Bazley against Temple for masses 3, 1 and 10 and charges −1, −1 and 10

In the 3D continuum (ħ = 1), three particles with masses 3, 1 and 10 and charges −1, −1 and 10 have
H = p₁²/6 + p₂²/2 + p₃²/20 + 1/r₁₂ − 10/r₁₃ − 10/r₂₃.
E is the bottom of the spectrum at zero total momentum.

Final and intermediate bounds are rounded outwards (lower ones down, upper ones up), with the masses around a fixed centre rounded up. Gaps come from the printed bounds.

1. Bazley's projection. Since p₃² = (p₁ + p₂)² = 0.57p₁² − 57p₂²/43 + (100/43)(0.43p₁ + p₂)², the kinetic energy is at least that of masses 2.57 and 1.16 around a fixed centre. Without 1/r₁₂ the ground state is exp(−25.7r₁₃ − 11.6r₂₃), at −257/2 − 58 = −373/2, and the next level is 87/2 higher. That alone gives E ≥ −186.5. The bare ground state has ⟨r₁₂⟩ = 3/51.4 + 3/23.2 − (3·25.7² + 7·25.7·11.6 + 3·11.6²)/(2·37.3³) ≤ 0.1446, so by Cauchy–Schwarz 1/r₁₂ is at least 1/0.1446 times its projector. That lifts this one state and leaves the next level where it is.
E ≥ −373/2 + min(1/0.1446, 87/2) ≥ −179.585. It also shows that H's second level is at least −143.

2. Unscreened exponents. For ψ = exp(−23.1r₁₃ − 9.09r₂₃),
Hψ/ψ = −161.060955 + 0.01/r₁₃ − 0.001/r₂₃ + 1/r₁₂ − 20.9979·cos θ, with θ the angle at 3.
1/r₁₃ has mean and standard deviation 23.1, and 1/r₂₃ has 9.09; cos θ has mean 0 and variance 1/3. These are independent. Particle 2's cloud has the potential 1/r − (9.09 + 1/r)e^(−18.18r), and ⟨1/r₁₂²⟩ = ∫k dk/((1 + k²/2134.44)(1 + k²/330.5124))².
⟨1/r₁₂⟩ = 23.1·9.09·(23.1² + 3·23.1·9.09 + 9.09²)/32.19³ ≈ 7.84498
⟨1/r₁₂²⟩ = 2·209.979²·616.2381/450.9819² − 8·209.979⁴·ln(23.1/9.09)/450.9819³ ≈ 109.046, so Var(1/r₁₂) ≈ 47.502
⟨1/(r₁₂r₁₃)⟩ = 23.1²·9.09·41.28/32.19² ≈ 193.235, so their covariance is about 12.016
⟨1/(r₁₂r₂₃)⟩ = 9.09²·23.1·55.29/32.19² ≈ 101.846, so their covariance is about 30.535
⟨cos θ/r₁₂⟩ = 209.979²/32.19³ ≈ 1.3219
H's mean is −161.060955 + 0.01·23.1 − 0.001·9.09 + 7.84498, between −152.995 and −152.994, so E ≤ −152.994. Its variance, about (0.01·23.1)² + (0.001·9.09)² + 20.9979²/3 + 47.502 + 0.02·12.016 − 0.002·30.535 − 41.9958·1.3219, is at most 139.2.
Temple's inequality, mean − variance/(second level − mean), gives E ≥ −152.995 − 139.2/(152.994 − 143) ≥ −166.924.

3. Screened exponents. For ψ = exp(−23r₁₃ − 8.4r₂₃),
Hψ/ψ = −230137/1500 − 1/(30r₁₃) − 0.76/r₂₃ + 1/r₁₂ − 19.32·cos θ.
1/r₁₃ has mean and standard deviation 23, and 1/r₂₃ has 8.4.
⟨1/r₁₂⟩ = 23·8.4·(23² + 3·23·8.4 + 8.4²)/31.4³ ≈ 7.35853
⟨1/r₁₂²⟩ = 2·193.2²·599.56/458.44² − 8·193.2⁴·ln(23/8.4)/458.44³ ≈ 96.4433, so Var(1/r₁₂) ≈ 42.295
⟨1/(r₁₂r₁₃)⟩ = 23²·8.4·39.8/31.4² ≈ 179.374, so their covariance is about 10.128
⟨1/(r₁₂r₂₃)⟩ = 8.4²·23·54.4/31.4² ≈ 89.5418, so their covariance is about 27.730
⟨cos θ/r₁₂⟩ = 193.2²/31.4³ ≈ 1.2057
H's mean is −230137/1500 − (1/30)·23 − 0.76·8.4 + 7.35853, between −153.217 and −153.216, so E ≤ −153.216. Its variance, about ((1/30)·23)² + (0.76·8.4)² + 19.32²/3 + 42.295 − (1/15)·10.128 − 1.52·27.730 − 38.64·1.2057, is at most 118.7.
Temple's inequality gives E ≥ −153.217 − 118.7/(153.216 − 143) ≥ −164.837.

Result: −164.837 ≤ E ≤ −153.216. Relative to the trial state's total binding, 153.216, the gaps are 21.7% (no repulsion), 17.2% (Bazley), 8.9% (Temple, unscreened exponents) and 7.6% (Temple, screened exponents). A large basis gives −153.606 (uncertified), 11.231 above the lower bound and 0.39 below the upper. By Eckart's inequality, the ground state's weight in exp(−23r₁₃ − 8.4r₂₃) is at least (153.216 − 143)/(164.837 − 143) ≥ 0.46.

Second case. Three particles with masses 3, 1 and 10 and charges −1/2, −1 and 10 have
H = p₁²/6 + p₂²/2 + p₃²/20 + 1/(2r₁₂) − 5/r₁₃ − 10/r₂₃.

1. Bazley's projection. Since p₃² = (p₁ + p₂)² = p₁²/4 − p₂²/3 + (4/3)((3/4)p₁ + p₂)², the kinetic energy is at least that of masses 2.80 and 1.04 around a fixed centre. Without 1/(2r₁₂) the ground state is exp(−14r₁₃ − 10.4r₂₃), at −35 − 52 = −87, and the next level is 105/4 higher. That alone gives E ≥ −87. The bare ground state has ⟨r₁₂⟩ = 3/28 + 3/20.8 − (3·14² + 7·14·10.4 + 3·10.4²)/(2·24.4³) ≤ 0.1849, so by Cauchy–Schwarz 1/(2r₁₂) is at least (1/2)/0.1849 times its projector.
E ≥ −87 + min((1/2)/0.1849, 105/4) ≥ −84.296. It also shows that H's second level is at least −60.75.

2. Unscreened exponents. For ψ = exp(−11.5r₁₃ − 9.09r₂₃),
Hψ/ψ = −44459773/600000 − 1/(60r₁₃) − 0.001/r₂₃ + 1/(2r₁₂) − 10.4535·cos θ, with θ the angle at 3.
1/r₁₃ has mean and standard deviation 11.5, and 1/r₂₃ has 9.09; cos θ has mean 0 and variance 1/3. These are independent. Particle 2's cloud has the potential 1/r − (9.09 + 1/r)e^(−18.18r), and ⟨1/r₁₂²⟩ = ∫k dk/((1 + k²/529)(1 + k²/330.5124))².
⟨1/r₁₂⟩ = 11.5·9.09·(11.5² + 3·11.5·9.09 + 9.09²)/20.59³ ≈ 6.32884
⟨1/r₁₂²⟩ = 2·104.535²·214.8781/49.6219² − 8·104.535⁴·ln(11.5/9.09)/49.6219³ ≈ 68.5465, so Var(1/r₁₂) ≈ 28.492
⟨1/(r₁₂r₁₃)⟩ = 11.5²·9.09·29.68/20.59² ≈ 84.1610, so their covariance is about 11.379
⟨1/(r₁₂r₂₃)⟩ = 9.09²·11.5·32.09/20.59² ≈ 71.9255, so their covariance is about 14.396
⟨cos θ/r₁₂⟩ = 104.535²/20.59³ ≈ 1.2519
H's mean is −44459773/600000 − (1/60)·11.5 − 0.001·9.09 + (1/2)·6.32884, between −71.136 and −71.135, so E ≤ −71.135. Its variance, about ((1/60)·11.5)² + (0.001·9.09)² + 10.4535²/3 + (1/4)·28.492 − (1/60)·11.379 − 0.001·14.396 − 10.4535·1.2519, is at most 30.30.
Temple's inequality, mean − variance/(second level − mean), gives E ≥ −71.136 − 30.30/(71.135 − 60.75) ≥ −74.054.

3. Screened exponents. For ψ = exp(−11.3r₁₃ − 9r₂₃),
Hψ/ψ = −433297/6000 − 31/(300r₁₃) − 0.1/r₂₃ + 1/(2r₁₂) − 10.17·cos θ.
1/r₁₃ has mean and standard deviation 11.3, and 1/r₂₃ has 9.
⟨1/r₁₂⟩ = 11.3·9·(11.3² + 3·11.3·9 + 9²)/20.3³ ≈ 6.24624
⟨1/r₁₂²⟩ = 2·101.7²·208.69/46.69² − 8·101.7⁴·ln(11.3/9)/46.69³ ≈ 66.7575, so Var(1/r₁₂) ≈ 27.742
⟨1/(r₁₂r₁₃)⟩ = 11.3²·9·29.3/20.3² ≈ 81.7099, so their covariance is about 11.127
⟨1/(r₁₂r₂₃)⟩ = 9²·11.3·31.6/20.3² ≈ 70.1873, so their covariance is about 13.971
⟨cos θ/r₁₂⟩ = 101.7²/20.3³ ≈ 1.2364
H's mean is −433297/6000 − (31/300)·11.3 − 0.1·9 + (1/2)·6.24624, between −71.161 and −71.160, so E ≤ −71.160. Its variance, about ((31/300)·11.3)² + (0.1·9)² + 10.17²/3 + (1/4)·27.742 − (31/300)·11.127 − 0.1·13.971 − 10.17·1.2364, is at most 28.47.
Temple's inequality gives E ≥ −71.161 − 28.47/(71.160 − 60.75) ≥ −73.896.

Result: −73.896 ≤ E ≤ −71.160. Relative to the trial state's total binding, 71.160, the gaps are 22.3% (no repulsion), 18.5% (Bazley), 4.1% (Temple, unscreened exponents) and 3.8% (Temple, screened exponents). A large basis gives −71.383 (uncertified). By Eckart's inequality, the ground state's weight in exp(−11.3r₁₃ − 9r₂₃) is at least (71.160 − 60.75)/(73.896 − 60.75) ≥ 0.79.